Raising a lower bound with cutting planes, one fixed square at a time: 3 electrons in 3 orbitals of the cyclohexadienyl radical with its C5–H11 bond stretched to 2.55 Å

The cyclohexadienyl radical (C₆H₇, SMILES C1=C[CH]C=CC1, with its heavy atoms numbered from the left), with its C5–H11 bond stretched from 1.08 to 2.55 Å. We keep 3 electrons in 3 localized ROHF/6-31G orbitals of the doublet, and freeze the other 40. Filled in the mean field: 1 = σ(C5–H11). Half filled: 2 = p(C1) − p(C3) + p(C5). Empty: 3 = σ*(C5–H11).

Let a_p and b_p remove an up and a down electron from orbital p, and E_pq = a_p†a_q + b_p†b_q. Then H = Σ h_pq E_pq + ½ Σ (pq|rs) (E_pq E_rs − δ_qr E_ps) is defined by these rounded integrals, with h_pq = h_qp and (pq|rs) = (qp|rs) = (rs|pq). Any others are set to zero. That can drop small repulsion integrals, apart from their mean field, which we add to h. With that and the rounding, this H is only a model of the active space. Energies are in millihartree.
h11 = −914, h22 = −629, h33 = −778, h13 = −34
(11|11) = 412, (11|22) = 179, (11|33) = 419, (22|22) = 341, (22|33) = 213, (33|33) = 474
(12|12) = 4, (13|13) = 169, (23|23) = 5
(11|13) = −23, (22|13) = 59, (33|13) = 35
(12|23) = 4

E₀ is the lowest energy of this finite-basis H for 3 electrons with total spin 1/2. ⟨H⟩ is linear in the moments γ_pq = ⟨E_pq⟩ and Γ(pq|rs) = ⟨E_pq E_rs⟩ − δ_qr γ_ps, the spin-free one- and two-electron reduced density matrices (RDMs). As H is real, we can take the state to be real, with γ_pq = γ_qp and Γ(pq|rs) = Γ(rs|pq) = Γ(qp|sr). Minimizing ⟨H⟩ over all values of the moments that meet a chosen set of necessary conditions is a semidefinite program, and gives a lower bound (the variational 2-RDM method, or bootstrap).

Our operators are the excitations E_pq, the triplet excitations M_pq = √6 b_p†a_q, the singlet pairs S_pq = b_q a_p + b_p a_q, the triplet pairs T_pq = √6 a_q a_p, the hole pairs S† and T†, and c_p = √2 a_p and c†. The square roots only clear fractions. Averaging a state over all directions of its spin leaves γ and Γ unchanged, so we always do so, for trial states too. Then γ and Γ determine the averages of our operators' products. Normal ordering gives
⟨E_pq†E_rs⟩ = δ_pr γ_qs + Γ(qp|rs)
⟨M_pq†M_rs⟩ = 3δ_pr γ_qs − Γ(qp|rs) − 2Γ(qs|rp)
⟨S_pq†S_rs⟩ = Γ(pr|qs) + Γ(ps|qr)
⟨T_pq†T_rs⟩ = Γ(pr|qs) − Γ(ps|qr)
For holes, add 2δ_pq w_rs + 2δ_rs w_pq − δ_ps w_rq − δ_rq w_ps to each Γ(pq|rs), where w = δ − γ.

The N-representability conditions that we impose are:
- Sum rules, two for the number of electrons and one for the total spin: R = Σ γ_pp − 3, R_pq = Σ_r Γ(pq|rr) − 2γ_pq and V = Σ Γ(pq|qp) are zero.
- Box bounds: 0 ≤ γ_pp ≤ 2, 0 ≤ Γ(pp|qq) ≤ 4, and any other γ is within ±1 and Γ within ±2.
- ⟨A†A⟩ ≥ 0 for each single operator A above.
- The square O†O has ⟨O†O⟩ ≥ 0 for every real combination O of the operators in a chosen basis, so that their moment matrix ⟨A†B⟩ is positive semidefinite. It has a block for each type of operator, and the constant 1 counts as type E. Complete blocks give the P (S, T), Q (S†, T†) and G (E, M) conditions.

This H is small enough to diagonalize, so we do that first. To make a trial state, we take the main kets of the exact lowest state, and optimize and round their amplitudes. This trial state, which we don't normalize, gives an upper bound. In its kets, pq creates the singlet pair a_p†b_q† + a_q†b_p†, pp creates a_p†b_p†, and a lone p creates a_p†.
ψ = 50|11 2⟩ − 19|33 2⟩ + 4|13 2⟩ + 3|23 1⟩
Its energy is U ≈ −1755.193, and its correlation energy, counted from its first ket, is 64. The orbitals hold 1.74, 1.00 and 0.26 electrons. By the gap we mean U minus the lower bound, and by a gain or loss a rise or fall of the lower bound. We also solve with complete blocks beforehand, and use that bound and E₀ to judge our progress and decide when to stop.

We start with an empty basis. The bound is then −2479.

Instead of enlarging the basis, we now add cutting planes: single conditions ⟨O†O⟩ ≥ 0, in which O has up to 4 terms with fixed coefficients. The problem is then a linear program. The most violated cut on a few operators is the lowest eigenvector of their moment matrix at the minimizer. We also try 1 − θ times that matrix plus θ times the trial state's, which favours an O that nearly annihilates ψ. The eigenvectors are scaled and rounded to integers.

If the square averages to −v at the minimizer and to s in ψ, then moving the minimizer a fraction v/(v + s) of the way to ψ satisfies the cut. So its gain has the ceiling gap × v/(v + s). At each step we search all the operators, in the basis or not, for small sets that give a violated cut, and shortlist up to ten by cheap estimates that use ψ. We make their cuts for θ = 0, 0.5, 0.8 and 0.95, and discard any that the minimizer satisfies. We try the rest by solving again, and keep the best. Those that we show or work through are picked afterwards: the winner, and a random sample that favours cuts from the same set. Choices are made before rounding, and ties or very near ties are broken arbitrarily. Gains, losses and computed bounds follow from the rounded gaps, so a very small gain or loss shows as zero. Moments, matrix entries, weights and other diagnostics are each rounded from unrounded values, so they can disagree in the last digits, or show as zero when small. Numbers are computed in floating point unless they are called proved. Proved bounds are rounded outwards, and the windows between them come from the printed numbers, as do percentages. By the minimizer we mean the optimal moments, taken near their analytic centre if they aren't unique.

Step 1. The gap is 724. We try 10 cuts, and show 5.
The minimizer has Γ(11|13) = 2 (0.09 in ψ; coefficient −46 in ⟨H⟩, counting every term with this moment) and γ13 = −1 (0.05 in ψ; coefficient −68 in ⟨H⟩). For A = S11† and B = S13†,
⟨A†A⟩ = 4 − 4γ11 + 2Γ(11|11) = 0
⟨A†B⟩ = −2γ13 + 2Γ(11|13) = 6, ⟨B†B⟩ = 2 − γ11 − γ33 + Γ(11|33) + Γ(13|31) = 0
In ψ, these entries are 0.50; 0.07, 0.01.
θ | O | ⟨O†O⟩ | in ψ | ceiling | gain
0 | A − B | −12 | 0.4 | 701 | 304
0.95 | 2B − A | −24 | 0.3 | 715 | 304
0 | 2 M11 + 2 M13 − M33 | −96 | 2.0 | 709 | 132
0 | 2 S33 + S11 | −12 | 0.2 | 712 | 254
0.8 | 2 S11† + S33† | −12 | 0.2 | 712 | 254
We keep the square of S11† − S13†.

The dual solution is a certificate: it writes ⟨H⟩ as the bound plus nonnegative terms, such as weighted squares. A term's slack is its value in ψ, so the slacks add up to the gap and show where the bound, or ψ, falls short. In a tight certificate, an operator's square can therefore have a large weight only if the operator nearly annihilates ψ. A certificate's split into squares isn't unique, so squares that we quote in different places can come from different splits.

Step 2. The gap is 420. We try 10 cuts, and show 6.
Terms with most slack, taking at most one from each block: 169(2 + Γ(13|13)) has 227; 44(2 − Γ(13|33)) has 89.
The minimizer has Γ(13|13) = −2 (−0.66 in ψ; coefficient 169 in ⟨H⟩) and γ11 = 2 (1.74 in ψ). For A = S11† and B = S33†,
⟨A†A⟩ = 4 − 4γ11 + 2Γ(11|11) = 0
⟨A†B⟩ = 2Γ(13|13) = −4, ⟨B†B⟩ = 4 − 4γ33 + 2Γ(33|33) = 4
In ψ, these entries are 0.50; −1.316, 3.46.
θ | O | ⟨O†O⟩ | in ψ | ceiling | gain
0 | 2A + B | −12 | 0.2 | 413 | 199
0.95 | 5A + 2B | −64 | <0.1 | 420 | 142
0 | 2 E13 + E31 | −6.0 | 0.14 | 410 | 175
0.5 | M12 − M23 | −12 | 0.8 | 394 | 16
0 | 2 S13 − 2 S33 − S11 | −44 | 0.1 | 419 | 104
0 | 2 S33 + S11 | −12 | 0.2 | 413 | 241
We keep the square of 2 S33 + S11. To see why S33 and S11 go together, note that S33|33 2⟩ = S11|11 2⟩. These kets have amplitudes −19 and 50 in ψ, so they cancel in S33 + 0.38 S11. Its square averages to 0 in ψ, against 0.50 for S33 alone.

Step 3. The gap is 178.8. We try 14 cuts, and show 6.
Terms with most slack: 43(2 − Γ(13|33)) has 88.
The minimizer has Γ(13|22) = −2 (0.05 in ψ; coefficient 118 in ⟨H⟩) and Γ(13|33) = 2 (−0.03 in ψ; coefficient 70 in ⟨H⟩). For A = E13, B = E22, C = E31 and D = E33,
⟨A†A⟩ = γ33 + Γ(13|31) = 2
⟨A†B⟩ = Γ(13|22) = −2, ⟨B†B⟩ = γ22 + Γ(22|22) = 1
⟨A†C⟩ = Γ(13|13) = −2, ⟨B†C⟩ = Γ(13|22) = −2, ⟨C†C⟩ = γ11 + Γ(13|31) = 0
⟨A†D⟩ = Γ(13|33) = 2, ⟨B†D⟩ = Γ(22|33) = 2, ⟨C†D⟩ = γ13 + Γ(13|33) = 3, ⟨D†D⟩ = γ33 + Γ(33|33) = 4
In ψ, these entries are 0.26; 0.054, 1; −0.658, 0.05, 1.74; −0.03, 0.26, 0.02, 0.51.
θ | O | ⟨O†O⟩ | in ψ | ceiling | gain
0 | A + B + C − D | −19 | 1.9 | 163 | 88.5
0.95 | 4A + 2C + B − D | −51 | 2.4 | 171 | 94.5
0.95 | 3 M23 − M21 | −27 | 5.0 | 151 | 39.3
0.5 | S11 − S13 + S33 | −20 | 1.1 | 169 | 45.5
0.8 | 2 S13 − S33 | −12 | 0.8 | 168 | 66.0
0.5 | 2 S13† + 2 S22† + S33† | −40 | 2.8 | 167 | 20.0
We keep the square of 4 E13 + 2 E31 + E22 − E33. Note that E13|33 2⟩ = E31|11 2⟩. These kets have amplitudes −19 and 50 in ψ, so they cancel in E13 + 0.38 E31. Its square averages to 0.010 in ψ, against 0.26 for E13 alone.

Step 4. The gap is 84.3. We try 18 cuts, and show 6.
Terms with most slack: 8.0(2 + Γ(12|32)) has 16; 8.0(2 + Γ(12|23)) has 15.
The minimizer has Γ(12|32) = −2 (0.00 in ψ; coefficient 8 in ⟨H⟩). For A = S13 and B = S22,
⟨A†A⟩ = Γ(11|33) + Γ(13|31) = 0
⟨A†B⟩ = 2Γ(12|32) = −4, ⟨B†B⟩ = 2Γ(22|22) = 0
In ψ, these entries are 0.01; 0, 0.
θ | O | ⟨O†O⟩ | in ψ | ceiling | gain
0 | A + B | −8.0 | 0.01 | 84 | 16.0
0 | E12 + E21 + E23 + E32 | −20 | 1.6 | 78 | 40.0
0.95 | 2 E12 + 2 E23 + E32 | −31 | 1.4 | 81 | 31.0
0 | 2 M23 − M12 − M32 | −43 | 4.6 | 76 | 17.6
0.8 | 3 S22† + 2 S11† + 2 S13† + S33† | −125 | 0.1 | 84 | 25.7
0 | S13† + S22† | −8.0 | 0.01 | 84 | 16.0
We keep the square of E12 + E21 + E23 + E32.

Step 5. The gap is 44.3. We try 15 cuts, and show 8.
Terms with most slack: 16(1 − γ13) has 15; the square of S11† − S13† with weight 35 has 13; the square of E13 + 0.5 E31 + 0.25 E22 − 0.25 E33 with weight 32 has 5.
The minimizer has γ13 = 1 (0.05 in ψ; coefficient −68 in ⟨H⟩). For A = S13† and B = S33†,
⟨A†A⟩ = 2 − γ11 − γ33 + Γ(11|33) + Γ(13|31) = 0
⟨A†B⟩ = −2γ13 + 2Γ(13|33) = −1.25, ⟨B†B⟩ = 4 − 4γ33 + 2Γ(33|33) = 4
In ψ, these entries are 0.0087; −0.173, 3.46.
θ | O | ⟨O†O⟩ | in ψ | ceiling | gain
0 | 3A + B | −3.5 | 2.5 | 25.8 | 7.0
0.5 | 5A + B | −8.5 | 1.9 | 36 | 10.2
0.8 | 8A + B | −16 | 1.2 | 41 | 12.0
0.95 | 14A + B | −31 | 0.3 | 44 | 13.3
0.5 | 2 E13 − 1 | −3.0 | 1.8 | 27.7 | 2.4
0 | 2 E13 − E11 | −4.0 | 3.9 | 22.4 | 8.0
0.95 | 5 M23 − M32 | −57 | 12 | 37 | 1.9
0.95 | 2 S22 + S33 | −16 | 0.5 | 43 | 2.0
We keep the square of 14 S13† + S33†. Note that S13†|13 2⟩ = −S33†|11 2⟩ and S13†|23 1⟩ = 0.5 S33†|11 2⟩. In ψ, |13 2⟩, |23 1⟩ and |11 2⟩ have amplitudes 4, 3 and 50, so they cancel in S13† + 0.05 S33†. Its square averages to 0 in ψ, against 0.0087 for S13† alone.

Step 6. The gap is 31.0. We try 14 cuts, and show 6.
Terms with most slack: the square of S11† − S13† with weight 32 has 12; the square of E13 + 0.5 E31 + 0.25 E22 − 0.25 E33 with weight 48 has 7.
The minimizer has Γ(33|33) = 0 (0.25 in ψ). For A = S33 and B = S11,
⟨A†A⟩ = 2Γ(33|33) = 0
⟨A†B⟩ = 2Γ(13|13) = −1, ⟨B†B⟩ = 2Γ(11|11) = 4
In ψ, these entries are 0.50; −1.316, 3.464.
θ | O | ⟨O†O⟩ | in ψ | ceiling | gain
0 | 4A + B | −4.0 | 0.94 | 25.1 | 2.2
0.5 | 3A + B | −2.0 | 0.07 | 30 | 2.9
0.95 | 8A + 3B | −12 | <0.1 | 31 | 3.2
0.8 | 2 M23 − M32 | −21 | 4.2 | 25.8 | 1.7
0.5 | S22 + S33 | −8.0 | 0.50 | 29.2 | 2.0
0 | 2 S22† + S33† | −12 | 3.5 | 24.0 | 1.5
We keep the square of 8 S33 + 3 S11.

Step 7. The gap is 27.83. We try 15 cuts, and show 6.
The minimizer has Γ(23|23) = −2 (0.00 in ψ; coefficient 5 in ⟨H⟩). For A = E23 and B = E32,
⟨A†A⟩ = γ33 + Γ(23|32) = 0
⟨A†B⟩ = Γ(23|23) = −2, ⟨B†B⟩ = γ22 + Γ(23|32) = 0.68
In ψ, these entries are 0.126; 0, 0.87.
θ | O | ⟨O†O⟩ | in ψ | ceiling | gain
0 | A + B | −3.3 | 1.0 | 21.4 | 1.66
0.5 | 2A + B | −7.3 | 1.4 | 23.4 | 1.75
0.95 | 5A + B | −19 | 4.0 | 23.0 | 1.43
0.95 | 5 M23 − M32 | −42 | 12 | 21.6 | 1.38
0 | S22 + S33 | −7.4 | 0.50 | 26.1 | 1.84
0 | 2 S13† − S11† | −0.63 | 0.27 | 19.5 | 2.22
We keep the square of 2 S13† − S11†.

Step 8. The gap is 25.61. We try 16 cuts, and show 7.
The minimizer has Γ(13|33) = 0.40 (−0.03 in ψ; coefficient 70 in ⟨H⟩). For A = S13 and B = S33,
⟨A†A⟩ = Γ(11|33) + Γ(13|31) = 0.15
⟨A†B⟩ = 2Γ(13|33) = 0.81, ⟨B†B⟩ = 2Γ(33|33) = 0.59
In ψ, these entries are 0.01; −0.066, 0.50.
θ | O | ⟨O†O⟩ | in ψ | ceiling | gain
0 | 3A − 2B | −6.0 | 2.9 | 17.3 | 2.92
0.5 | 2A − B | −2.1 | 0.80 | 18.5 | 3.17
0.8 | 4A − B | −3.5 | 1.2 | 19.1 | 3.52
0.5 | 5 M13 − 2 M31 | −4.9 | 0.32 | 24.0 | 5.38
0.5 | 2 M23 − M32 | −19 | 4.2 | 21.0 | 1.55
0.5 | S22 + S33 | −7.4 | 0.50 | 24.0 | 1.85
0.8 | 5 S11† + 2 S33† | −6.3 | 0.03 | 25.5 | 8.18
We keep the square of 5 S11† + 2 S33†. Note that S11†|33 2⟩ = S33†|11 2⟩. These kets have amplitudes −19 and 50 in ψ, so they cancel in S11† + 0.38 S33†. Its square averages to 0 in ψ, against 0.50 for S11† alone.

Step 9. The gap is 17.43. We try 14 cuts, and show 6.
Terms with most slack: the square of E13 + 0.5 E31 + 0.25 E22 − 0.25 E33 with weight 48 has 7.2; the square of S13† − 0.5 S11† with weight 64 has 4.3; the square of E12 + E21 + E23 + E32 with weight 2.0 has 3.2.
The minimizer has γ11 = 1.68 (1.74 in ψ) and Γ(11|13) = 0.21 (0.09 in ψ; coefficient −46 in ⟨H⟩). For A = M11 and B = M13,
⟨A†A⟩ = 3γ11 − 3Γ(11|11) = 0
⟨A†B⟩ = 3γ13 − 3Γ(11|13) = −0.247, ⟨B†B⟩ = 3γ33 − 2Γ(11|33) − Γ(13|31) = 0.95
In ψ, these entries are 0.027; −0.0987, 0.76.
θ | O | ⟨O†O⟩ | in ψ | ceiling | gain
0 | 4A + B | −1.0 | 0.40 | 12.5 | 0.12
0.5 | 5A + B | −1.5 | 0.45 | 13.4 | 0.12
0.95 | 6A + B | −2.0 | 0.55 | 13.7 | 0.11
0.5 | 2 M23 − M32 | −19 | 4.2 | 14.3 | 1.57
0.95 | 3 S22 + S33 | −23 | 0.5 | 17.1 | 1.95
0.5 | 2 S22† + S33† | −13 | 3.5 | 13.7 | 1.58
We keep the square of 3 S22 + S33.

Step 10. The gap is 15.48. We try 18 cuts, and show 6.
The minimizer has Γ(11|13) = 0.21 (0.09 in ψ; coefficient −46 in ⟨H⟩) and Γ(13|22) = −0.01 (0.05 in ψ; coefficient 118 in ⟨H⟩). For A = E13, B = E22, C = E11 and D = E31,
⟨A†A⟩ = γ33 + Γ(13|31) = 0.322
⟨A†B⟩ = Γ(13|22) = −0.005, ⟨B†B⟩ = γ22 + Γ(22|22) = 1
⟨A†C⟩ = γ13 + Γ(11|13) = 0.33, ⟨B†C⟩ = Γ(11|22) = 1.68, ⟨C†C⟩ = γ11 + Γ(11|11) = 3.36
⟨A†D⟩ = Γ(13|13) = −0.735, ⟨B†D⟩ = Γ(13|22) = −0.005, ⟨C†D⟩ = Γ(11|13) = 0.21, ⟨D†D⟩ = γ11 + Γ(13|31) = 1.68
In ψ, these entries are 0.259; 0.054, 1; 0.14, 1.74, 3.47; −0.658, 0.054, 0.09, 1.74.
θ | O | ⟨O†O⟩ | in ψ | ceiling | gain
0 | 5A + 3B − 2C + 2D | −6.1 | 1.0 | 13.3 | 4.45
0.5 | 7A + 3B + 3D − 2C | −10 | 1.0 | 14.1 | 5.15
0.8 | 8A + 3B + 3D − 2C | −11 | 0.7 | 14.6 | 4.95
0.95 | 21A + 8D + 4B − 3C | −44 | 0.5 | 15.3 | 4.63
0.8 | 18 S33 + 7 S11 | −1.7 | 0.09 | 14.7 | 0.04
0 | S13† + S22† | −0.95 | 0.009 | 15.3 | 0.00
We keep the square of 7 E13 + 3 E22 + 3 E31 − 2 E11. Note that E22|11 2⟩ = 0.5 E11|11 2⟩. So this ket of ψ is annihilated by E22 − 0.5 E11. Its square averages to 0.13 in ψ, against 1.0 for E22 alone.

Step 11. The gap is 10.33. We try 18 cuts, and show 5.
Terms with most slack: the square of S13† − 0.5 S11† with weight 50 has 3.4; the square of E12 + E21 + E23 + E32 with weight 2.0 has 3.2; the square of E13 + 0.5 E31 + 0.25 E22 − 0.25 E33 with weight 9.1 has 1.4.
The minimizer has γ13 = −0.22 (0.05 in ψ; coefficient −68 in ⟨H⟩). For A = M11, B = M13 and C = M31,
⟨A†A⟩ = 3γ11 − 3Γ(11|11) = 0
⟨A†B⟩ = 3γ13 − 3Γ(11|13) = −0.24, ⟨B†B⟩ = 3γ33 − 2Γ(11|33) − Γ(13|31) = 0.96
⟨A†C⟩ = −3Γ(11|13) = 0.41, ⟨B†C⟩ = −3Γ(13|13) = 2.20, ⟨C†C⟩ = 3γ11 − 2Γ(11|33) − Γ(13|31) = 5.04
In ψ, these entries are 0.027; −0.0987, 0.7596; −0.26, 1.9744, 5.205.
θ | O | ⟨O†O⟩ | in ψ | ceiling | gain
0 | 2A + 2B − C | −3.5 | 0.70 | 8.6 | 2.03
0.5 | 5A + 5B − 2C | −20 | 1.3 | 9.7 | 2.75
0.8 | 3A + 3B − C | −6.3 | 0.22 | 10.0 | 3.27
0.95 | 3 M13 − 3 M33 − M31 | −5.8 | 0.22 | 10.0 | 3.16
0 | S13† + S22† | −0.65 | 0.009 | 10.2 | 0.00
We keep the square of 3 M11 + 3 M13 − M31.

Steps 12 to 17, showing only what we keep:
step | gap | θ | O | ⟨O†O⟩ | in ψ | ceiling | gain
12 | 7.06 | 0.5 | 3 S11† + S33† | −0.43 | 0.068 | 6.1 | 1.48
13 | 5.58 | 0 | 8 S13† − S11† | −0.39 | 0.001 | 5.6 | 0.84
14 | 4.74 | 0 | 11 S11† + 4 S33† | −0.47 | 0.11 | 3.8 | 0.13
15 | 4.61 | 0.5 | 17 M11 + M22 | −4.3 | 10 | 1.39 | 0.07
16 | 4.54 | 0 | 31 M11 + M31 | −3.4 | 15 | 0.84 | 0.03
17 | 4.51 | 0.8 | 25 S22 + S33 | −3.1 | 0.50 | 3.9 | 0.03

With 17 cuts, the bound is −1759.67 and the gap is 4.48. We stop here, because our limited search finds no candidate that gains much, though a wider one might. These are the cuts' weights in the final certificate, and what each is now worth:
step | gain when added | weight now | loss if removed now
1 | 304 | 0 | 0.00
2 | 241 | 0 | 0.00
3 | 94.5 | 0 | 0.00
4 | 40.0 | 2.0 | 36.0
5 | 13.3 | 0 | 0.00
6 | 3.2 | 0.50 | 4.19
7 | 2.22 | 0 | 0.00
8 | 8.18 | 0 | 0.00
9 | 1.95 | 0 | 0.00
10 | 5.15 | 0.80 | 10.62
11 | 3.27 | 0.46 | 2.01
12 | 1.48 | 0.46 | 0.08
13 | 0.84 | 2.0 | 0.98
14 | 0.13 | 0.42 | 0.18
15 | 0.07 | 0.015 | 0.04
16 | 0.03 | 0.010 | 0.03
17 | 0.03 | 0.010 | 0.03
Putting the cuts' terms into the basis instead (19 more operators), so that the solver can choose the coefficients, leaves a gap of 1.179.

For comparison, we can always take the most violated cut that we find, with θ = 0. To offset the factors √6, we divide the violations in blocks M, T and T† by 3 before comparing them. That gives these cuts and gaps: S13 + S22 + S33 → 688; 2 S11† − 2 S13† + S22† → 616; 2 S11† − 2 S13† − 2 S22† + S33† → 379; 2 S33 + S11 − S13 + S22 → 226.0; S11† + S13† + S22† → 216.5; S11† + S13† + S33† → 148.0; S22 − S33 → 117.5; S11 + S13 + S33 → 63.6; E12 − E21 − E23 + E32 → 48.6; 3 S13 + 3 S33 − 2 S22 + S11 → 33.1. After as many cuts, the search above had 10.33.

Completing every block, which gives all of P, Q and G, would leave a gap of 0.403. Adding the T1 and T2 conditions as well, ⟨O†O + OO†⟩ ≥ 0 for every cubic O, would leave 0.022.

For a proof in whole numbers, we take the conditions that we chose, and leave out operators or split blocks wherever that loses little. We then search for whole numbers near their sum-of-squares certificate for 100⟨H⟩, by lattice reduction and simulated annealing, having found nothing good enough for 2⟨H⟩, 4⟨H⟩, 10⟨H⟩, 20⟨H⟩ or 40⟨H⟩.

Single squares, with |O|² = O†O: 100|E23|² + 200|E12 + E21 + E23 + E32|² + 80|7 E13 + 3 E22 + 3 E31 − 2 E11|² + 706|M11|² + 36|3 M11 + 3 M13 − M31|² + 61|8 S33 + 3 S11|² + |25 S22 + S33|² + 3387|S22†|² + 40|11 S11† + 4 S33†|² + 222|8 S13† − S11†|² + 1588|T13|²
Sum rules: −37048 R + 12148 R11 + 7000 R13 + 6712 R22 + 14588 R33
Subtract the averages of all these from 100⟨H⟩. For example, these coefficients of 100⟨H⟩ split as follows:
γ13: −6800 = 7208 (single squares) − 14000 (sum rules) − 8 (remainder)
Γ(11|13): −4600 = −11600 (single squares) + 7000 (sum rules)
Γ(12|21): 400 = 400 (single squares)
Γ(12|23): 800 = 800 (single squares)
Γ(13|13): 16900 = 16904 (single squares) − 4 (remainder)
Γ(13|22): 11800 = 4800 (single squares) + 7000 (sum rules)
Γ(13|33): 7000 = 7000 (sum rules)
The remainder is −175916 − 38γ11 − 8γ13 + 88Γ(11|33) − 4Γ(13|13) + 1594Γ(22|22) + 22Γ(33|33), which by the box bounds is at least −176008.
So E₀ ≥ −176008/100. The computed bound was −1759.67, so this shorter proof gives up 0.41.

With the trial state, we have proved −1760.08 ≤ E₀ ≤ −1755.19, a window of 4.89, or 7.6% of ψ's correlation energy. Our earlier diagonalization gave E₀ ≈ −1755.21, so the lower bound is off by 4.87 and the upper by 0.02.